Bose–Hubbard model on the body-centred cubic lattice at filling 3/2

Each site of the infinite body-centred cubic lattice holds any number of bosons, n = b†b. A site has 8 neighbours.
H = −Σ_⟨ij⟩ K_ij + Σ u_i, with K_ij = b_i†b_j + h.c. and u = 50n(n − 1).
Bound e, the lowest energy per site at mean density ⟨n⟩ = 3/2.

Bounds and percentage ranges are rounded outwards (lower ends down, upper ends up). Gaps and other percentages come from the printed numbers.

Anderson's bound writes H as a sum of overlapping cluster Hamiltonians h, each at least its lowest level. A chemical potential handles the density: replacing u by v = u − 90n shifts e by −135. Each h conserves N = Σ n, so small N can be diagonalized (levels at or near the minimum are rounded down, to certified floors). For the tail of large N, h is bounded by a sum of one-site floors, since ±K_ij ≤ n_i + n_j.
A bond has h = −K₁₂ + (1/8)(v₁ + v₂). On |2, 1⟩, |3, 0⟩ (symmetrized) it is [−93/4, −√3; −√3, 15/4]. For N = 0…4 the lowest levels are 0, −12.25, −22.812, −23.3607, −20.901. For whole n the floor is 6.25n² − 18.5n ≥ 10n − 32 on each end, so h ≥ 10N − 64, which is at least −14 from N = 5 on. So e ≥ 135 + 4 × (−23.3607) ≥ 41.557.

For the star of bonds around a site, let h be 0.53u − 52.4n at the centre, plus the mean of 0.47u − 46.2n − 4K over its 8 neighbours. For N = 0…16 the lowest levels are 0, −52.443, −58.828, −65.035, −71.097, −77.031, −82.838, −88.515, −94.043, −99.38, −101.513, −102.448, −102.972, −103.2078, −103.196, −102.936, −102.392, and none is below −101.449 from there to N = 19. For whole n the floor is 26.5n² − 82.9n ≥ 5n − 69.8 on the centre and 2.9375n² − 9.2125n ≥ 5n − 16.675 on each of 8 tips, so h ≥ 5N − 203.2, which is at least −103.2 from N = 20 on. The stars add up to H with u replaced by u − 98.6n, so e ≥ 147.9 − 103.2078 ≥ 44.692.

Trial states bound e from above. The best Gutzwiller product of one-site states that was found has probabilities P(0), P(1), … ≈ 0.002, 0.502, 0.491, 0.005, <0.001, … with |⟨b⟩| = 0.82. From its unrounded amplitudes, on-site energy 50.7013 and hopping −5.3797 give e ≤ 45.322. Products of clusters of 2 sites, holding 1/8 of the bonds, give 45.299. Those of 4 sites, holding 1/4 of the bonds, give 45.276.

In the table, a cluster's bonds first have equal weights within a class, each with its share of its ends. Then each u, n and bond gets its own weight. The chemical potential is optimized for every entry. Sectors up to the listed N are certified one by one, on symmetric states, which hold the lowest level by Perron–Frobenius. Gaps from the reweighted bounds to 45.276 are relative to T = 5.43, the size of the hopping energy in the cluster product.
clusters | sites | N ≤ | states in the largest sector | e ≥ (equal) | e ≥ (reweighted) | gap | seconds
bonds | 2 | 24 | 13 | 41.557 | 41.557 | 68% | 0.1
4-rings | 4, 4 | 10 | 47 | 43.596 | 43.596 | 31% | 0.2
stars | 9 | 22 | 3262 | 44.696 | 44.698 | 11% | 2

For the stars, leaving the weights of n or of u unoptimized gives 44.696 or 44.696. With all weights free, also making equivalent sites agree on every P(n) up to n = 5 gives 44.699. At the reweighted optimum (44.698) the 9-site cluster has N = 13 and 14 with weights 0.50 and 0.50, and P(n) ≈ 0.002, 0.501, 0.492, 0.005, <0.001, … on a site of degree 8, against 0.002, 0.501, 0.492, 0.005, <0.001, … in the cluster product. Thus 44.699 ≤ e ≤ 45.276, and the Gutzwiller bound is too high by 0.84% to 12% of T.

With the hopping scaled by s, using reweighted stars:
s | e ≥ | Gutzwiller e ≤ | its largest |⟨b⟩|
1/4 | 48.823 | 48.960 | 0.74
1/2 | 47.542 | 47.835 | 0.76
3/4 | 46.165 | 46.623 | 0.79
5/4 | 43.146 | 43.933 | 0.85
3/2 | 41.514 | 42.458 | 0.87
2 | 38.024 | 39.263 | 0.92
As e is concave in s, the true hopping energy at s = 1 is at least (38.024 − 45.276)/1 = −7.252 and at most (45.276 − 48.823)/0.75 < −4.729.